Anisotropic two-mode Rabi model: lowest level of a sector

A doublet (σz = ±1, σ₊ = σ₋† = |↑⟩⟨↓|) couples to untruncated oscillators a and b. In units of a's quantum,
H = a†a + 0.5b†b + 0.25σz + 0.4(abσ₊ + a†b†σ₋) + 0.6(a†b†σ₊ + abσ₋).
Enclose the lowest energy E among the states that H connects to |1,0,↓⟩ (one quantum in a, none in b).

Bounds are rounded outwards (lower ones down, upper ones up). Gaps, misses and percentage errors come from the printed numbers.

abσ₊ annihilates |1,0,↓⟩, and a†b†σ₊ and a†b†σ₋ alternately generate |1,0,↓⟩, |2,1,↑⟩, |3,2,↓⟩, |4,3,↑⟩, |5,4,↓⟩, …. In this chain d(n) = ⟨n|H|n⟩ and β(n) = ⟨n−1|H|n⟩², counting sites from 0.
|2j+1,2j,↓⟩: d(2j) = (2j+1) + 0.5(2j) − 0.25 = 3j + 0.75, β(2j) = 0.16(2j+1)(2j).
|2j+2,2j+1,↑⟩: d(2j+1) = (2j+2) + 0.5(2j+1) + 0.25 = 3j + 2.75, β(2j+1) = 0.36(2j+2)(2j+1).
Thus d = 0.75, 2.75, 3.75, 5.75, 6.75, 8.75, 9.75, 11.75, … and β = 0, 0.72, 0.96, 4.32, 3.2, 10.8, 6.72, 20.16, ….

For any weight q > 0, a link can lower the energy by at most qψ(n)² + (β/q)ψ(n−1)², by a completed square. So H ≥ diag R, with R(n) = d(n) − q(n) − β(n+1)/q(n+1) and q(0) = 0. The weights q(2j) = 0.64(2j+1) and q(2j+1) = 0.9(2j+2) give, for n ≥ 1,
R(2j) = 3j + 0.75 − 0.64(2j+1) − 0.4(2j+1) = 0.92j − 0.29,
R(2j+1) = 3j + 2.75 − 0.9(2j+2) − 0.25(2j+2) = 0.7j + 0.45.
So R = 0.35, 0.45, 0.63, 1.15, 1.55, … and E ≥ R(0) = 0.35.

Now keep sites 0 to 5 exact. For the tail, q(2j) = 0.8(2j+1) and q(2j+1) = 0.8(2j+2) give, for n ≥ 1,
R(2j) = 3j + 0.75 − 0.8(2j+1) − 0.45(2j+1) = 0.5j − 0.5,
R(2j+1) = 3j + 2.75 − 0.8(2j+2) − 0.2(2j+2) = j + 0.75.
Beyond site 5, R(n) ≥ R(6) = 1 ≥ x = 0.384, so there the pivots of H − x, eliminated inwards by p(n) = d(n) − x − β(n+1)/p(n+1), are at least q(n). From q(6) = 5.6, rounding down:
p(5): 8.366 − 6.72/5.6 → 7.166
p(4): 6.366 − 10.8/7.166 → 4.858
p(3): 5.366 − 3.2/4.858 → 4.707
p(2): 3.366 − 4.32/4.707 → 2.448
p(1): 2.366 − 0.96/2.448 → 1.973
p(0): 0.366 − 0.72/1.973 → 0.001
All are positive, so E ≥ 0.384. The state ψ = (50, −21, 9, −4, 1, −1) has Σψ² = 3040 and Σdψ² = 1875 + 1212.75 + 303.75 + 92 + 6.75 + 8.75 = 3499, and the links subtract 2(1050√0.72 + 189√0.96 + 36√4.32 + 4√3.2 + 1√10.8) ≥ 2322.8, so ⟨H⟩ ≤ (3499 − 2322.8)/3040 ≤ 0.387.

The coupling lowers the level by S = d(0) − E ≈ 0.365. Each row is a separate certificate, whose pivots keep more digits than the worked ones.
last site kept | lower (pivots) | upper (chain cut there) | gap/S | time
1 | 0.00 (tail) | 0.44 | 1.2 | 3 ms
2 | 0.371 | 0.401 | 0.082 | 3 ms
4 | 0.3844 | 0.3858 | 0.0038 | 5 ms
6 | 0.385029 | 0.385074 | 1.2e-4 | 5 ms
8 | 0.3850504 | 0.3850518 | 3.8e-6 | 4 ms
10 | 0.385051033 | 0.385051070 | 1.0e-7 | 5 ms
(tail): set by the least R further out.

The bound 0.35 misses by 9.6% of S, of which 76% is ⟨R⟩ − R(0) and 24% the dropped squares. Uncertified, ⟨a†a⟩ ≈ 1.22, ⟨b†b⟩ ≈ 0.217 and ⟨σz⟩ ≈ −0.687.

Second-order perturbation theory about site 0 gives 0.75 − 0.72/2 ≈ 0.3900, which is too high by 1.4% of S. Fourth order adds (0.72/2²)(0.72/2 − 0.96/3) ≈ 0.0072, and the sum, 0.3972, is too high by 3.3% of S. Without the odd links (rotating-wave approximation) the lowest level is the unpaired |1,0,↓⟩, at 0.75, which is too high by 100% of S.